Slowest relaxation of a stirred mixture of 4 species

N particles react by
2A ⇌ 2B, k = 1 forward, 1 back
A + C ⇌ A + D, k = 1 forward, 2 back
A + C ⇌ 2C, k = 4 forward, 2 back
A + D ⇌ C + D, k = 6 forward, 3 back
A + D ⇌ 2D, k = 2 forward, 2 back
C + D ⇌ 2D, k = 1 forward, 2 back
at rates k·nn′/N, or k·n(n − 1)/N for like reactants. Bound the master equation's least nonzero decay rate Δ, over all compositions, as N → ∞.

All bounds are rounded outwards (lower ones down, upper ones up). The percentage width comes from the printed bounds.

Write dp/dt = −Hp/N. Detailed balance holds at A:B:C:D = 1:1:2:1, so H is similar to a sum of positive terms hᵢⱼ, one for each pair of particles. Two particles: H = [[2,−2], [−2,2]] on AA,BB; H = [[5,−2,−4,0,0], [−1,10,0,−3,−4], [−4,0,4,0,0], [0,−6,0,4,−4], [0,−2,0,−1,8]] on AC,AD,CC,CD,DD; and H = 0 on any other pair. So a pair term has norm at most 13.075.

Upper bounds. The fractions obey a′ = −2a² − 4ac − 8ad + 2b² + 2c² + 3cd + 2d², b′ = 2a² − 2b², c′ = 3ac + 8ad − 2c² − 4cd + 2d², d′ = ac + cd − 4d². Near an equilibrium, linear observables are eigenfunctions up to an error of order 1/√N, so each nonzero eigenvalue x of the linearized dynamics is at least Δ. Among the species present, its matrix is minus the Jacobian. For absent species it is instead minus the rate matrix of one such particle in that background, which counts as lost when a reaction leaves two of them. For example, by composition A:B:C:D,
1:1:0:0 has [[4,−4,0,0], [−4,4,0,0], [0,0,5,−2], [0,0,−1,10]]/2, x(x − 4)(2x² − 15x + 24) = 0, so Δ ≤ (15 − √33)/4 ≤ 2.314.
1:1:2:1 has [[20,−4,−7,−2], [−4,4,0,0], [−14,0,9,−4], [−2,0,−2,6]]/5, x(25x³ − 195x² + 368x − 184) = 0, so Δ ≤ 0.8158.

Lower bounds. H² sums products of pair terms that coincide (≥ 0), share one particle (T) or are disjoint (R ≥ 0). If T + tR ≥ κH for n particles and some fixed t, averaging over the n-subsets of N particles gives T + tR(n − 3)/(N − 3) ≥ κH(N − 2)/(n − 2). For large N the left side is at most H², so Δ ≥ κ/(n − 2). For n = 3, κ is the least generalized eigenvalue away from the zero mode. On the classes of connected states on which H acts, leaving out repeated spectra:
AAA,ABB: H = [[6,−2], [−6,2]], T = [[24,−8], [−24,8]], κ = 4
the 11 states connected to AAC: κ = −3.543
ABC,ABD,BCC,BCD,BDD: H = [[5,−2,−4,0,0], [−1,10,0,−3,−4], [−4,0,4,0,0], [0,−6,0,4,−4], [0,−2,0,−1,8]], T = [[0,0,0,0,0], [0,0,0,0,0], [0,0,0,0,0], [0,0,0,0,0], [0,0,0,0,0]], κ⁴ = 0, κ = 0
That proves nothing.
For n = 4, t = 1, κ is the least generalized eigenvalue away from the zero mode. On the classes of connected states on which H acts:
AAAA,AABB,BBBB: H = [[12,−2,0], [−12,4,−12], [0,−2,12]], T + R = [[120,−24,24], [−144,48,−144], [24,−24,120]], (κ − 8)(κ − 12) = 0, κ = 8
AAAB,ABBB: H = [[6,−6], [−6,6]], T + R = [[48,−48], [−48,48]], κ = 8
the 19 states connected to AAAC: κ = −3.103
the 11 states connected to AABC: κ = −1.416
That proves nothing.

Lower bounds on Δ as n grows. Knabe's version uses only the n-particle gap ε and the pair term's norm, and the other columns are κ/(n − 2):
n | largest matrix | gap ε of H ≥ | Knabe (ε − 13.075)/(n − 2) | t = 0 | t = 1 | t = 100 | seconds
3 | 11 | 0.8856 | none | fails (≈ −3.5) | fails (≈ −3.5) | fails (≈ −3.5) | 0.02
4 | 19 | 1.859 | none | fails (≈ −1.9) | fails (≈ −1.6) | fails (≈ −0.75) | 0.03
5 | 31 | 2.323 | none | fails (≈ −1.3) | fails (≈ −0.88) | fails (≈ −0.072) | 0.04
7 | 66 | 3.389 | none | fails (≈ −0.77) | fails (≈ −0.31) | 0.545 | 0.06
10 | 155 | 5.445 | none | fails (≈ −0.42) | 0.0715 | 0.763 | 0.2
15 | 436 | 9.707 | none | fails (≈ −0.18) | 0.368 | 0.804 | 2

So 0.804 ≤ Δ ≤ 0.8158, a width of 1.4% of the upper bound. A worst state (uncertified) at n = 15, t = 100 has mean composition 19:23:38:20%, against 20:20:40:20% for the best equilibrium above.